The mixture A₆B₅ in a three-dimensional trap, with Gaussian forces

Six bosons A of mass 3 and five bosons B of mass 2 move in ℝ³, each with p²/2m + ½mx² (ħ = ω = 1). A pair at distance r has V = −0.4 exp(−r²/4) for AA, V = −0.4 exp(−r²/4) for AB and V = 0 for BB. E is the ground-state energy.

Bounds, including those on the pairs' levels, are rounded outwards (lower ones down, upper ones up). The gap and percentages come from the printed numbers.

The total mass is 18 + 10 = 28. Post's identity makes H − 3/2 a sum of pair terms ½wp² + ½kr² + V, with k = mm′/28 and w = (m + m′)²/(28mm′). Bazley's projection certifies their levels.
pair | number | k | w | √(wk) | first order | level ≥
AA | 15 | 9/28 | 1/7 | 0.21429 | 0.3214 − 0.3174 | −0.0024
AB | 30 | 3/14 | 25/168 | 0.1786 | 0.2679 − 0.3011 | −0.0431
BB | 10 | 1/7 | 1/7 | 0.14286 | 0.2143 + 0 | 0.2142
So E ≥ 1.5 − 15 × 0.0024 − 30 × 0.0431 + 10 × 0.2142 = 2.3130.

The internal kinetic energy of A₆ and B₅ can be reshared, since any normalized mix of pᵢ − P/N, pⱼ − P′/N′ and two species' relative momentum is conjugate to r, with P and P′ their total momenta. A share s from N bosons of total mass M gives like pairs w = 4s/M, and n unlike pairs √w = Σ√(s(N − 1)²/Mn) + √((M + M′)²/28MM′n). A gives 0.62 (was 9/14) to AA and 0.38 (was 5/14) to AB; B gives 0.75 (was 9/14) to AB and 0.25 (was 5/14) to BB (0.22 s to optimize).
pair | w, rounded down | √(wk) | first order | level ≥
AA | 0.62 × 2/9 ≥ 0.13777 | 0.21044 | 0.3157 − 0.3187 | −0.0094
AB | [√(0.38 × 5/108) + √(0.75 × 4/75) + √(7/1350)]² ≥ 0.16373 | 0.1873 | 0.2810 − 0.2974 | −0.0264
BB | 0.25 × 2/5 ≥ 0.10000 | 0.1195 | 0.1793 + 0 | 0.1792
Now E ≥ 1.5 − 15 × 0.0094 − 30 × 0.0264 + 10 × 0.1792 = 2.3590.

From above take exp(−½Σar²), with a = 0.39 for AA, 0.27 for AB and 0.15 for BB. A pair has ⟨r²⟩ = (3/2)R and ⟨exp(−r²/4)⟩ = (1 + R/4)^(−3/2), where R is its resistance in a network of conductances a. Modes within A have stiffness 6 × 0.39 + 5 × 0.27 = 3.69 and within B have stiffness 6 × 0.27 + 5 × 0.15 = 2.37. Energies are rounded up.
pair | R | (3/4)a(1/m + 1/m′) | (3/4)kR | ⟨V⟩ | all such pairs
AA | 2/3.69 ≈ 0.5420054 | 0.195000 | 0.130663 | −0.330581 | −0.073770
AB | (5/6)/3.69 + (4/5)/2.37 + 1/8.100 ≈ 0.686845 | 0.168750 | 0.110386 | −0.315376 | −1.087200
BB | 2/2.37 ≈ 0.84388 | 0.112500 | 0.090416 | 0 | 2.029160
With the centre of mass, E ≤ 2.3682.

So 2.3590 ≤ E ≤ 2.3682. The gap 0.0092 is 0.064% of the trial state's Σ|⟨V⟩| = 14.4, and resharing closed 83% of Post's. Gaussians of the unrounded widths overshoot the reshared levels by totals of 0.0018 for AA, 0.0059 for AB and 0.0009 for BB, leaving 0.0006 for the trial state's extra kinetic energy and rounding. Without the trap this state has internal energy −5.307 or less, so some of the atoms bind by themselves.

Changing only AB gives:
V for AB | A's share to AB | Post | reshared | upper
0.4 exp(−r²/4) | 0.15 | 20.253 | 20.545 | 20.567
−0.2 exp(−r²/4) | 0.33 | 7.044 | 7.057 | 7.064
−0.8 exp(−r²/4) | 0.47 | −7.446 | −7.239 | −7.226